Bottom of the lowest band, from local energies, in a tetragonal lattice with space group P4₂/mmc

A particle in the infinite continuum has H = −∇² + V, where

V = −0.2 C₁ − 0.3 C₂ − 0.2 C₃
C₁ = cos x + cos y
C₂ = cos x cos z − cos y cos z
C₃ = cos x cos y

The coordinates are the phases bᵢ·r of the cell's reciprocal basis, so ∇² = ∂x² + ∂y² + 0.75∂z², with energies in units of ħ²b₁²/2m. Reciprocal vectors G = (h, j, l) have integer entries, and |G|² = h² + j² + 0.75l². Bound the least energy E₀, which is measured from V's mean.

Bounds are rounded outwards (lower ones down, upper ones up). Percentages come from the printed numbers.

Term by term V ≥ −(0.2×2 + 0.3×2 + 0.2×1) = −1.2, and subdividing the cell proves V ≥ v = −0.601. To improve on E₀ ≥ −0.601, write H = (∇ + ∇S)†·(∇ + ∇S) + ε, with S real and periodic. Here ε = V + ∇²S − |∇S|² is the local energy of exp(−S). The first term is nonnegative and annihilates exp(−S), so min ε ≤ E₀ ≤ max ε (Barta).

Build S from C₁, C₂ and C₃. Each symmetrized wave C below has −∇²C = tC, so its coefficient in ∇Cᵢ·∇Cⱼ is that in CᵢCⱼ times (tᵢ + tⱼ − t)/2.

wave | t | size at most
C₁ | 1 | 2
C₂ | 1.75 | 2
C₃ | 2 | 1
C₄ = cos 2z | 3 | 1
C₅ = cos 2x + cos 2y | 4 | 2
C₆ = cos 2x cos z − cos 2y cos z | 4.75 | 2
C₇ = cos 2x cos y + cos x cos 2y | 5 | 2
C₈ = cos x cos y cos 2z | 5 | 1
C₉ = cos 2x cos y cos z − cos x cos 2y cos z | 5.75 | 2
C₁₀ = cos 2x cos 2z + cos 2y cos 2z | 7 | 2
C₁₁ = cos 2x cos 2y | 8 | 1

C₁² = 1 + 2 C₃ + (1/2) C₅, so |∇C₁|² = 1 − (1/2) C₅
C₁C₂ = (1/2) C₆, so ∇C₁·∇C₂ = −(1/2) C₆
C₁C₃ = (1/2) C₁ + (1/2) C₇, so ∇C₁·∇C₃ = (1/2) C₁ − (1/2) C₇
C₂² = 1/2 − C₃ + (1/2) C₄ + (1/4) C₅ − C₈ + (1/4) C₁₀, so |∇C₂|² = 7/8 − (3/4) C₃ + (1/8) C₄ − (1/16) C₅ + (3/4) C₈ − (7/16) C₁₀
C₂C₃ = −(1/2) C₂ + (1/2) C₉, so ∇C₂·∇C₃ = −(1/2) C₂ − (1/2) C₉
C₃² = 1/4 + (1/4) C₅ + (1/4) C₁₁, so |∇C₃|² = 1/2 − (1/2) C₁₁

For S = s₁C₁ + s₂C₂ + s₃C₃, ε has mean −s₁² − 0.875 s₂² − 0.5 s₃², and its terms include C₁ times −0.2 − s₁ − s₁s₃, C₂ times −0.3 − 1.75 s₂ + s₂s₃ and C₃ times −0.2 − 2 s₃ + 0.75 s₂².

The coefficients −0.2, −6/35 and −0.1 would make ∇²S cancel V. Tuned for a term-by-term estimate, S = −0.22 C₁ − 0.16 C₂ − 0.09 C₃ gives
ε = −0.07485 + 0.0002 C₁ − 0.0056 C₂ − 0.0008 C₃ − 0.0032 C₄ + 0.0258 C₅ + 0.0352 C₆ + 0.0198 C₇ − 0.0192 C₈ + 0.0144 C₉ + 0.0112 C₁₀ + 0.00405 C₁₁.
The waves add up to at most 0.25165 in size, so E₀ ≥ −0.3265.

Tuned for the true minimum, S = −0.18 C₁ − 0.13 C₂ − 0.082 C₃ gives
ε = −0.0505495 − 0.03476 C₁ − 0.06184 C₂ − 0.023325 C₃ − 0.0021125 C₄ + 0.01725625 C₅ + 0.0234 C₆ + 0.01476 C₇ − 0.012675 C₈ + 0.01066 C₉ + 0.00739375 C₁₀ + 0.003362 C₁₁.
Subdivision proves −0.1281 ≤ ε ≤ 0.182 everywhere.

Since min ε is concave in S, it can be maximized numerically, and then proved by subdivision. The listed waves join S in order of their terms' sizes in the last ε above. The shortfall is measured from the upper end of −0.072350 ≤ E₀ ≤ −0.072349, which Ritz's method and a Schur complement give in 773 fully symmetric functions (the ground state is positive, so it has that symmetry).

waves in S | rounded coefficients of C₁, C₂, C₃ | E₀ ≥ | relative shortfall | time
C₁, C₂ and C₃ | −0.19, −0.13, −0.081 | −0.1269 | 75% | 77 ms
+ C₅, C₆ | −0.21, −0.15, −0.079 | −0.0989 | 37% | 0.3 s
+ C₇, C₉, C₁₀ | −0.21, −0.15, −0.090 | −0.0855 | 18% | 1.3 s
+ C₄, C₈, C₁₁ | −0.21, −0.16, −0.085 | −0.0789 | 9.1% | 0.3 s
+ 11 more from the previous row's ε | −0.21, −0.16, −0.087 | −0.0735 | 1.6% | 0.6 s
+ 22 more from the previous row's ε | −0.21, −0.16, −0.087 | −0.07247 | 0.17% | 1.8 s

The dual of the first row minimizes the energy over densities subject only to the uncertainty relation ⟨−∇²⟩ ≥ (1/4) ⟨C₁⟩²/⟨1 − (1/2) C₅⟩ and those for other mixtures of C₁, C₂ and C₃. These means are uncertified:

mean of | relaxed density | ground state
C₁ | 0.70 | 0.44
C₂ | 0.21 | 0.13
C₃ | 0.11 | 0.08
−∇² | 0.099 | 0.071

Second-order perturbation theory gives −0.2²×1/1 − 0.3²×(1/2)/1.75 − 0.2²×(1/4)/2 ≈ −0.07071, which is provably too high, by about 2.3% of |E₀|.